A particle in a polyiamond of 19 triangles

·· ▲A ·· ·· ·· ·· ·· ··
·· ▼B ▲C ▼D ▲E ▼F ▲G ▼H
▼I ▲J ▼K ▲L ▼M ▲N ▼O ▲P
·· ·· ·· ·· ▲Q ▼R ▲S ··

These equilateral triangles of side 1 are joined along their common edges. Bound the lowest eigenvalue λ₁ of the continuum −∇² with hard walls. How fast do the bounds converge?

Bounds are rounded outwards (lower ones down, upper ones up), and the tabulated levels μ are rounded down. Gaps and errors come from the printed numbers.

The area is 19√3/4, so Faber–Krahn gives λ₁ ≥ 2.208. Along the three lattice directions, chord lengths ℓ are at most (4, 3, 3) in N; (4, 3, 2) in C, D, E, G, K, L, M and O; (3, 3, 2) in R. Each chord costs at least π²/ℓ², |∇ψ|² is 2/3 of the three squared derivatives' sum, and no triangle, listed or not, has a smaller Σ1/ℓ² than the first, so λ₁ ≥ (2π²/3)(1/16 + 1/9 + 1/9) ≥ 1.873.

Crouzeix–Raviart functions are linear on each triangle and match only at edge midpoints. Their lowest level μ obeys μu = 16u − 4s, where s sums u over the other edges of an edge's two triangles. By Collatz–Wielandt, the largest s/u for any positive u on the 20 inner edges bounds μ from below:

edge | u | s | s/u ≤
AB | 7 | 23 | 3.286
BC | 23 | 7 + 32 + 35 = 74 | 3.218
CD | 32 | 23 + 35 + 45 = 103 | 3.219
CK | 35 | 23 + 32 + 24 + 35 = 114 | 3.258
DE | 45 | 32 + 47 + 69 = 148 | 3.289
EF | 47 | 45 + 69 + 40 = 154 | 3.277
EM | 69 | 45 + 47 + 56 + 79 = 227 | 3.290
FG | 40 | 47 + 29 + 55 = 131 | 3.275
GH | 29 | 40 + 55 = 95 | 3.276
GO | 55 | 40 + 29 + 72 + 39 = 180 | 3.273
IJ | 8 | 24 | 3.000
JK | 24 | 35 + 8 + 35 = 78 | 3.250
KL | 35 | 35 + 24 + 56 = 115 | 3.286
LM | 56 | 69 + 35 + 79 = 183 | 3.268
MN | 79 | 69 + 56 + 72 + 63 = 260 | 3.292
NO | 72 | 55 + 79 + 63 + 39 = 236 | 3.278
NR | 63 | 79 + 72 + 28 + 28 = 207 | 3.286
OP | 39 | 55 + 72 = 127 | 3.257
QR | 28 | 63 + 28 = 91 | 3.250
RS | 28 | 63 + 28 = 91 | 3.250

So μ ≥ 16 − 4×260/79 = 224/79, from MN. Liu's bound 1/λ₁ ≤ 1/μ + (0.1893h)² allows for what such functions miss on triangles of side h. With h = 1 it gives λ₁ ≥ 2.573. From above, take a continuous piecewise linear ψ with these values on the lattice with h = 1/2, where dots lie on the wall:

         ·
       ·   ·
     ·   1   ·   ·   ·   ·   ·   ·   ·
       ·   4   9  13  13  10   5   ·
 ·   ·   ·   9  16  19  17  11   ·
   ·   1   4   9  13  15  12   5   ·
     ·   ·   ·   ·   ·   7   ·   ·   ·
                   ·   2   2   ·
                 ·   ·   ·   ·   ·

With Σψ² = 2387 and Σψψ′ = 5443 over neighbouring pairs, λ₁ ≤ 32(7161 − 5443)/(7161 + 5443) ≤ 4.362. On finer meshes, the same two methods give:

h | edges | μ | lower | upper | gap/upper | time
1/2 | 97 | 3.4751 | 3.3701 | 4.3542 | 23% | 10 ms
1/4 | 422 | 3.68835 | 3.6581 | 4.0000 | 8.5% | 20 ms
1/8 | 1756 | 3.7696 | 3.7616 | 3.8885 | 3.3% | 50 ms
1/16 | 7160 | 3.801777 | 3.79975 | 3.84919 | 1.3% | 0.5 s (also bounding λ₂ to λ₅)

Given λ₂ ≥ 6.51 from the last mesh, Lehmann–Goerisch with 2045 quartic functions narrows this to 3.82415 ≤ λ₁ ≤ 3.82442.

Against λ₁ ≈ 3.82429, halving h divides the lower bound's error by 2.73, 2.65 and 2.55 in turn, and the upper bound's by 3.02, 2.74 and 2.58. The widest corners are 300°, where ψ grows as r^(3/5), so the factor should tend to 2^(6/5) = 2.30 rather than 4.